Two-electron density-matrix bounds for TlF, (8e, 7o)

The bond length is set to 2.09 Å. H is the Coulomb Hamiltonian of 8 electrons in the 7 natural orbitals of a ¹A₁ CASSCF/def2-SVP (core potential on Tl) solution, with 11 inner orbitals (6 a₁, 1 a₂, 2 b₁, 2 b₂) kept full. This finite model is defined by its integrals in double precision, and its lower bounds say nothing about the continuum.

Orbitals (C2v labels; main atomic weights; outer means beyond the valence shells):
1 (a₁): F 2sσ
2 (b₁), 3 (b₂): F 2pπ
4 (a₁): σ on F; F 2p 84%, Tl 6p 10%
5 (a₁): partly outer F pσ
6 (b₁), 7 (b₂): outer F pπ

The determinant Φ with occupations |2222000⟩ lies at −270.9061 hartree. E is H's lowest singlet eigenvalue, in millihartree (mEh) from there, and −E will be called the correlation energy. How closely does each positivity condition bound E, and what does it forbid?

Energy bounds are rounded outwards (lower ones down, upper ones up). The gaps and percentages that follow come from the printed numbers, and are rounded down where marked ≥.

⟨H⟩ is linear in the one- and two-electron density matrices (the moments), so its minimum under conditions that every state obeys is a lower bound, here certified in interval arithmetic. The minimizing moments are called the optimum. With annihilators a, occupations n = a†a and their total N, ⟨B†B⟩ ≥ 0 for any linear combination B of monomials aa (D), a†a† (Q) or a†a (G). For aaa (T1) or a†aa (T2), the three-electron terms cancel in ⟨B†B + BB†⟩ ≥ 0. The moments are spin-invariant, and obey the sum rules ⟨X(N − 8)⟩ = ⟨XS_z⟩ = 0 for X = 1 or a†a. So the 8 electrons form 10 singlet and 18 triplet pairs, and the 6 holes 6 and 9. The 209 distinct moments fill blocks of these sizes.
operators | A₁ | A₂ | B₁ | B₂
D, Q, spin 0 | 12 | 4 | 6 | 6
D, Q, spin 1 | 5 | 4 | 6 | 6
G, spin 0 | 17 | 8 | 12 | 12
G, spin 1 | 17 | 8 | 12 | 12
T1, spin 1/2 | 32 | 24 | 28 | 28
T1, spin 3/2 | 7 | 12 | 8 | 8
T2, spin 1/2 | 99 | 72 | 86 | 86
T2, spin 3/2 | 39 | 36 | 36 | 36

H couples Φ by V = 278 mEh to a function with occupations |2121110⟩ that lies Δ = 2703 above it, so those two alone reach about Δ/2 − √(V² + Δ²/4) = −28. Full CI (142 ¹A₁ functions) gives a state Ψ with the leading weights |2222000⟩ 0.970, |2121110⟩ 0.0062, |2211101⟩ 0.0062, |2112011⟩ 0.0055, |2220200⟩ 0.0047, |2022020⟩ 0.0032 and occupations 1.999, 1.981, 1.981, 1.977, 0.023, 0.019, 0.019. Ψ proves E ≤ −101.628 and is numerically exact, so a lower bound's gap to that is its own slack. Among cheaper upper bounds, CISD (30 functions) gives −97.7, CISDT (72 functions) gives −98.3 and CISDTQ (121 functions) gives −101.542.

In the ladder, Pauli caps each spin orbital at one electron. An eigenvalue is the least value of a condition's mean square over B with coefficients of norm 1, and the last column has those below −10⁻⁵ of the next two conditions, at each optimum.
conditions | E ≥ | gap | gap over −E | seconds | eigenvalues
D | −5933 | 5831.372 | 5738% | 0.03 | Q −1.8, G −5.3
D+Pauli | −2990 | 2888.372 | 2842% | 0.03 | Q −1.0, G −3.1
DQ | −611 | 509.372 | 501% | 0.04 | G −0.86, T1 −0.17
DG | −111.90 | 10.272 | 10% | 0.05 | Q −0.018, T1 −0.010
DQG | −103.64 | 2.012 | 2.0% | 0.07 | T1 −0.00035, T2 −0.00050
DQG+T1 | −103.325 | 1.697 | 1.7% | 0.1 | T2 −0.00033
DQG+T2 | −101.855 | 0.227 | 0.22% | 0.5 | –
DQG+T1+T2 | −101.855 | 0.227 | 0.22% | 0.6 | –

D alone lets orbital 1 [F 2sσ] hold 3.82 electrons, and Pauli closes 50% of the D gap.

The D+Pauli optimum violates Q, for example on orbitals 1 [F 2sσ] and 4 [σ on F]. Take B₁ = a†₁↑a†₁↓ and B₂ = a†₄↑a†₄↓.
rounded mean of | Ψ | D+Pauli
B₁†B₁ = (1−n₁↑)(1−n₁↓) = 1 − n₁↑ − n₁↓ + n₁↑n₁↓ | 0.000 | 0.926
B₂†B₂ = (1−n₄↑)(1−n₄↓) = 1 − n₄↑ − n₄↓ + n₄↑n₄↓ | 0.005 | 0.923
B₁†B₂ = a₁↓a₁↑a†₄↑a†₄↓ = a†₄↑a†₄↓a₁↓a₁↑ | 0.001 | −1.923
For B = B₁ + B₂, the last column gives ⟨B†B⟩ = 0.926 + 0.923 − 2×1.923 = −1.997, against 0.007 in Ψ. In all, Q closes 82% of the D+Pauli gap. Imposing this 2×2 block alone gives E ≥ −2877, or 4.7% of the gain from Q. All of Q on these 2 orbitals gives E ≥ −2577, or 17% of that gain.

The DQ optimum violates G, for example on orbitals 2 [F 2pπ], 4 [σ on F], 5 [partly outer F pσ] and 6 [outer F pπ]. Take B₁ = a†₅↓a₄↓, B₂ = a†₆↑a₂↑ and B₃ = a†₄↑a₅↑.
rounded mean of | Ψ | DQ
B₁†B₁ = n₄↓(1−n₅↓) = n₄↓ − n₄↓n₅↓ | 0.988 | 0.928
B₂†B₂ = n₂↑(1−n₆↑) = n₂↑ − n₂↑n₆↑ | 0.990 | 0.928
B₃†B₃ = (1−n₄↑)n₅↑ = n₅↑ − n₄↑n₅↑ | 0.011 | 0.072
B₁†B₂ = a†₄↓a₅↓a†₆↑a₂↑ = −a†₄↓a†₆↑a₅↓a₂↑ | 0.007 | 0.001
B₁†B₃ = a†₄↓a₅↓a†₄↑a₅↑ = a†₄↑a†₄↓a₅↓a₅↑ | −0.069 | −0.258
B₂†B₃ = a†₂↑a₆↑a†₄↑a₅↑ = −a†₂↑a†₄↑a₆↑a₅↑ | −0.033 | −0.256
For B = B₁ + B₂ + 3B₃, the last column gives ⟨B†B⟩ = 0.928 + 0.928 + 9×0.072 + 2×0.001 − 6×0.258 − 6×0.256 = −0.578, against 1.479 in Ψ. In all, G closes 99.6% of the DQ gap. Imposing this 3×3 block alone gives E ≥ −577, or 6.7% of the gain from G. All of G on these 4 orbitals gives E ≥ −405, or 41% of that gain.

The DG optimum violates Q, for example on orbitals 1 [F 2sσ], 2 [F 2pπ] and 6 [outer F pπ]. Take B₁ = a†₆↑a†₆↓, B₂ = a†₂↑a†₂↓ and B₃ = a†₁↑a†₁↓.
rounded mean of | Ψ | DG
B₁†B₁ = (1−n₆↑)(1−n₆↓) = 1 − n₆↑ − n₆↓ + n₆↑n₆↓ | 0.9844 | 0.9843
B₂†B₂ = (1−n₂↑)(1−n₂↓) = 1 − n₂↑ − n₂↓ + n₂↑n₂↓ | 0.0036 | 0.0032
B₃†B₃ = (1−n₁↑)(1−n₁↓) = 1 − n₁↑ − n₁↓ + n₁↑n₁↓ | 0.0002 | 0.0013
B₁†B₂ = a₆↓a₆↑a†₂↑a†₂↓ = a†₂↑a†₂↓a₆↓a₆↑ | −0.0574 | −0.0666
B₁†B₃ = a₆↓a₆↑a†₁↑a†₁↓ = a†₁↑a†₁↓a₆↓a₆↑ | −0.0085 | −0.0390
B₂†B₃ = a₂↓a₂↑a†₁↑a†₁↓ = a†₁↑a†₁↓a₂↓a₂↑ | 0.0006 | −0.0015
For B = B₁ + 7B₂ + 6B₃, the last column gives ⟨B†B⟩ = 0.9843 + 49×0.0032 + 36×0.0013 − 14×0.0666 − 12×0.0390 − 84×0.0015 = −0.3385, against 0.3128 in Ψ. In all, Q closes 80% of the DG gap. Imposing this 3×3 block alone gives E ≥ −110.61, or 16% of the gain from Q. All of Q on these 3 orbitals gives E ≥ −110.44, or 18% of that gain.

The DQG optimum violates T1, for example on orbitals 4 [σ on F] and 5 [partly outer F pσ]. For B = a₅↓a₅↑a₄↑ (braces are anticommutators), {B†, B} = n₄↑n₅↑n₅↓ + (1−n₄↑)(1−n₅↑)(1−n₅↓) = 1 − n₄↑ − n₅↑ − n₅↓ + n₄↑n₅↑ + n₄↑n₅↓ + n₅↑n₅↓ has the mean 0.00032 in Ψ, but −0.00008 in that optimum. In all, T1 closes 16% of the DQG gap. Imposing this inequality alone gains next to nothing. All of T1 on these 2 orbitals gains next to nothing.

The DQG optimum violates T2, for example on orbitals 2, 3 [F 2pπ], 5 [partly outer F pσ] and 6, 7 [outer F pπ]. Take B₁ = a†₅↓a₆↑a₂↑ and B₂ = a†₅↓a₇↑a₃↑.
rounded mean of | Ψ | DQG
{B₁†, B₁} = n₂↑(1−n₅↓)n₆↑ + (1−n₂↑)n₅↓(1−n₆↑) = n₅↓ − n₂↑n₅↓ + n₂↑n₆↑ − n₅↓n₆↑ | 0.00033 | −0.00001
{B₂†, B₂} = n₃↑(1−n₅↓)n₇↑ + (1−n₃↑)n₅↓(1−n₇↑) | 0.00033 | −0.00001
{B₁†, B₂} = [(1−n₅↓) + n₅↓]a†₂↑a†₆↑a₇↑a₃↑ = a†₂↑a†₆↑a₇↑a₃↑ | −0.00012 | −0.00015
The last column's −0.00001 for B₁ is already impossible, and the cross term makes it worse. For B = B₁ + B₂, ⟨B†B + BB†⟩ = −0.00001 − 0.00001 − 2×0.00015 = −0.00032, against 0.00042 in Ψ. In all, T2 closes 89% of the DQG gap. Imposing this 2×2 block alone gives E ≥ −103.627, or 0.7% of the gain from T2. All of T2 on these 5 orbitals gives E ≥ −103.597, or 2.4% of that gain.

The DQG+T1 optimum violates T2, for example on orbitals 1 [F 2sσ] and 2 [F 2pπ]. For B = a†₁↓a₂↓a₁↑, {B†, B} = n₁↑(1−n₁↓)n₂↓ + (1−n₁↑)n₁↓(1−n₂↓) = n₁↓ − n₁↑n₁↓ + n₁↑n₂↓ − n₁↓n₂↓ has the mean 0.00005 in Ψ, but −0.00005 in that optimum. In all, T2 closes 87% of the DQG+T1 gap. Imposing this inequality alone gives E ≥ −103.313, or 0.8% of the gain from T2. All of T2 on these 2 orbitals gives E ≥ −103.308, or 1.2% of that gain.

The optima's moments, here and above, are uncertified. In this selection, n with no arrow counts both spins, and S is an orbital's spin.
rounded mean of | Ψ | DQG+T1+T2 | DQG+T1 | DQG | DQ
n₁ | 1.999 | 1.999 | 1.999 | 1.999 | 2.000
n₂, n₃ | 1.981 | 1.981 | 1.980 | 1.980 | 1.856
n₄ | 1.977 | 1.977 | 1.976 | 1.976 | 1.857
n₅ | 0.023 | 0.023 | 0.024 | 0.025 | 0.143
n₆, n₇ | 0.019 | 0.019 | 0.020 | 0.020 | 0.144
a†₅↑a†₅↓a₄↓a₄↑ | −0.069 | −0.070 | −0.072 | −0.072 | −0.258
a†₆↑a†₆↓a₂↓a₂↑ | −0.057 | −0.058 | −0.059 | −0.059 | −0.257
a†₅↑a†₅↓a₂↓a₂↑ | −0.009 | −0.009 | −0.009 | −0.006 | −0.002
S₄·S₅ | −0.009 | −0.009 | −0.009 | −0.009 | −0.001
S₂·S₆ | −0.008 | −0.008 | −0.009 | −0.009 | −0.001

So −101.855 ≤ E ≤ −101.628. CISD provably holds at least 97.7/103.64 ≥ 94.2% of the correlation energy by DQG, and 97.7/101.855 ≥ 95.9% by DQG+T1+T2.